Choosing moments to bound the energy of a C₁₂H₁₀ hydrocarbon with two pentagons in the extended Hubbard model

The molecule is C₁₂H₁₀, with the SMILES C=C1C=C2C(=C)C(=C)C(=C)C2=C1. Its 12 carbons, numbered in that order, have one π orbital each, and the 13 bonds are 1–2–3–4–5–6, 7–8, 9–10, 11–12, 2–12, 4–11, 5–7, 7–9 and 9–11. The Hamiltonian is H = −t Σ hᵢⱼ + U Σ nᵢ↑nᵢ↓ + V Σ (nᵢ − 1)(nⱼ − 1), where hᵢⱼ = Σσ (c†ᵢσ cⱼσ + h.c.) hops along a bond. Here t = 1, U = 3 and V = 0.5 on the bonds, so energies are in units of t.

E₀ is the lowest energy of this finite lattice model with 12 π electrons. Which of 10 families of constraints raise a lower bound on it most?

Bounds are rounded outwards (lower ones down, upper ones up). Unless stated otherwise, gaps and percentages come from the printed numbers.

The Hückel levels are −2.506, −1.819, −1.356, −1, −0.477, −0.433, 0.219, 0.602, 0.738, 1.796, 2.095 and 2.141, so 12 free electrons close a shell below a gap of 0.652, at a total of −15.18. With the interaction, the best determinant found, which breaks spin symmetry with |n↑ − n↓| up to 0.74, gives E₀ ≤ −7.910, and a Lanczos vector of spin 0 over 853,776 determinants gives E₀ ≤ −9.069. Their difference, 1.159, serves as the correlation energy.

A ground state makes the matrix ⟨A†B⟩ positive semidefinite for A, B in any list of operators, and has ⟨A†(Σnᵢ − 12)⟩ = 0, so the least ⟨H⟩ under these conditions is a lower bound. The first list has 1, cᵢσ, nᵢ, nᵢ↑nᵢ↓, cᵢ↑cᵢ↓, the spins Sᵢ and their adjoints. Averaging over spin rotations and the symmetry (3↔12, 4↔11, 5↔9, 6↔10) leaves 278 unknown moments, and the bound is −15.074. No state has the optimal moments found. They make atom 7 empty, single and double with probabilities p₀ = 0.000, p₁ = 1.000 and p₂ = 0.000, for which Cauchy–Schwarz limits √(⟨h₅₇⟩² + ⟨h₇₈⟩² + ⟨h₇₉⟩²) to √(8p₁)(√p₀ + √p₂) = 0.00, yet they have √(0.751² + 1.684² + 0.751²) = 1.99.

At atom 2 the equations of motion are
  [c₂↑, H] = −c₁↑ − c₃↑ − c₁₂↑ + 3n₂↓c₂↑ + φc₂↑,
  [n₂↓c₂↑, H] = 3n₂↓c₂↑ + φn₂↓c₂↑ − (n₂↓c₁↑ − S⁻₂c₁↓ + c†₁↓c₂↑c₂↓) − (n₂↓c₃↑ − S⁻₂c₃↓ + c†₃↓c₂↑c₂↓) − (n₂↓c₁₂↑ − S⁻₂c₁₂↓ + c†₁₂↓c₂↑c₂↓),
where φ = 0.5(n₁ − 1) + 0.5(n₃ − 1) + 0.5(n₁₂ − 1) is the potential of the other atoms.
They suggest some of these 10 candidates, each taken together with adjoints, spin-rotated images and i ↔ j:
- Hubbard operators: nᵢ↓cᵢ↑ on the 12 atoms
- bond hops: c†ᵢσ cⱼσ′ on the 13 bonds
- bond pairs: cᵢσ cⱼσ′ on the 13 bonds
- spin-dressed electrons: Sᶻᵢcⱼ↑ + S⁻ᵢcⱼ↓ on the 13 bonds
- charge-dressed electrons: nᵢcⱼ↑ on the 13 bonds
- pair-dressed holes: c†ⱼ↓cᵢ↑cᵢ↓ on the 13 bonds
- assisted hops: Σσ (nᵢ,−σ − ½)c†ᵢσ cⱼσ on the 13 bonds
- spin-dressed Hubbard operators: Sᶻᵢ(nⱼ↓ − ½)cⱼ↑ + S⁻ᵢ(nⱼ↑ − ½)cⱼ↓ on the 13 bonds
- distant pairs: cᵢσ cₖσ′ on the 20 pairs i, k two bonds apart
- three-site density matrices: ρ ⪰ 0 on the 20 connected triples

Each round tries every candidate left. The table gives the share of the remaining gap that it closes, and the best is kept. A row ends when its family is kept. We stop after six rounds. Figures for sets whose bounds aren't printed use unrounded values.

candidate | round 1 | round 2 | round 3 | round 4 | round 5 | round 6
Hubbard operators | 71% | 32% | 37% | 25%
bond hops | 74%
bond pairs | 43% | 25% | 36% | 9% | 1% | 0.2%
spin-dressed electrons | 0% | 34%
charge-dressed electrons | 53% | 4% | 22% | 9% | 32%
pair-dressed holes | 42% | 6% | 23% | 6% | 9% | 16%
assisted hops | 38% | 7% | 27% | 17% | 12% | 3%
spin-dressed Hubbard operators | 0% | 0% | 5% | 13% | 19% | 16%
distant pairs | 1% | 1% | 0.1% | 0.2% | 0.1% | 0.4%
three-site density matrices | 60% | 13% | 39%

round | added | moments | largest block | seconds for the kept set | E₀ ≥ | gap/correlation energy
1 | bond hops | 657 | 31 | 1.1 | −10.607 | 133%
2 | spin-dressed electrons | 922 | 31 | 1.8 | −10.085 | 88%
3 | three-site density matrices | 1514 | 31 | 4.9 | −9.685 | 53%
4 | Hubbard operators | 1664 | 31 | 5.7 | −9.533 | 40%
5 | charge-dressed electrons | 2209 | 46 | 10 | −9.383 | 27%
6 | spin-dressed Hubbard operators | 2990 | 61 | 30 | −9.332 | 23%

The spin-dressed electrons work together with the bond hops: they raise the bound by under 0.001 in round 1, but by 0.522 in round 2. Once the bond hops are in, the gain from Hubbard operators falls from 4.281 to 0.498. Leaving one family out of the final set multiplies its gap by 1.03 (bond hops), 2.1 (spin-dressed electrons), 1.20 (three-site density matrices), 1.88 (Hubbard operators), 1.43 (charge-dressed electrons) and 1.19 (spin-dressed Hubbard operators).

Here are some uncertified moments of the optima found, beside the symmetry-averaged trial state's. Some spin correlations are left out.

moment | round 1 | round 2 | round 6 | trial state
⟨n₁⟩ | 0.986 | 0.962 | 0.971 | 0.943
⟨n₂⟩ | 1.006 | 0.994 | 0.991 | 0.980
⟨n₃⟩ | 1.005 | 1.018 | 1.014 | 1.031
⟨n₄⟩ | 1.011 | 1.018 | 1.015 | 1.009
⟨n₅⟩ | 0.996 | 0.997 | 0.998 | 1.000
⟨n₆⟩ | 0.995 | 0.993 | 0.996 | 0.999
⟨n₇⟩ | 0.998 | 1.002 | 1.000 | 1.002
⟨n₁↑n₁↓⟩ | 0.088 | 0.077 | 0.085 | 0.093
⟨n₂↑n₂↓⟩ | 0.148 | 0.144 | 0.162 | 0.156
⟨n₃↑n₃↓⟩ | 0.125 | 0.134 | 0.142 | 0.161
⟨n₄↑n₄↓⟩ | 0.146 | 0.150 | 0.170 | 0.169
⟨n₅↑n₅↓⟩ | 0.141 | 0.146 | 0.162 | 0.162
⟨n₆↑n₆↓⟩ | 0.097 | 0.100 | 0.103 | 0.115
⟨n₇↑n₇↓⟩ | 0.143 | 0.148 | 0.161 | 0.161
⟨h₁₂⟩ | 1.238 | 1.263 | 1.292 | 1.453
⟨h₂₃⟩ | 1.034 | 0.929 | 0.847 | 0.721
⟨h₃₄⟩ | 1.207 | 1.219 | 1.251 | 1.393
⟨h₄₅⟩ | 0.965 | 0.878 | 0.804 | 0.729
⟨h₄,₁₁⟩ | 1.019 | 0.886 | 0.785 | 0.652
⟨h₅₆⟩ | 1.303 | 1.337 | 1.375 | 1.449
⟨h₅₇⟩ | 0.928 | 0.841 | 0.736 | 0.678
⟨S₁·S₂⟩ | – | −0.328 | −0.351 | −0.411
⟨S₂·S₃⟩ | – | −0.155 | −0.154 | −0.091
⟨S₃·S₄⟩ | – | −0.292 | −0.326 | −0.366
⟨S₄·S₅⟩ | – | −0.125 | −0.126 | −0.101
⟨S₄·S₁₁⟩ | – | −0.117 | −0.126 | −0.065
⟨S₅·S₆⟩ | – | −0.351 | −0.391 | −0.418

With the multipliers checked in interval arithmetic, the families kept give −9.332 ≤ E₀ ≤ −9.069. For other values of V, here is the bracket with the first list and Hubbard operators, and the share of it that one more family closes.

V | 0 | 0.375 | 0.75 | 1.5 | 3
E₀ ≤ | −8.365 | −8.881 | −9.474 | −11.027 | −19.052
E₀ ≥ | −9.362 | −10.404 | −11.641 | −15.044 | −25.417
bond hops | 0.1% | 33% | 50% | 65% | 59%
bond pairs | 0% | 0% | 0% | 0.1% | 0%
spin-dressed electrons | 57% | 29% | 14% | 5% | 3%
charge-dressed electrons | 17% | 49% | 63% | 72% | 63%
pair-dressed holes | 7% | 4% | 2% | 2% | 2%
assisted hops | 0% | 1% | 1% | 5% | 3%
spin-dressed Hubbard operators | 22% | 9% | 3% | 1% | 2%
distant pairs | 0% | 0% | 0% | 0% | 0%
three-site density matrices | 8% | 27% | 33% | 34% | 36%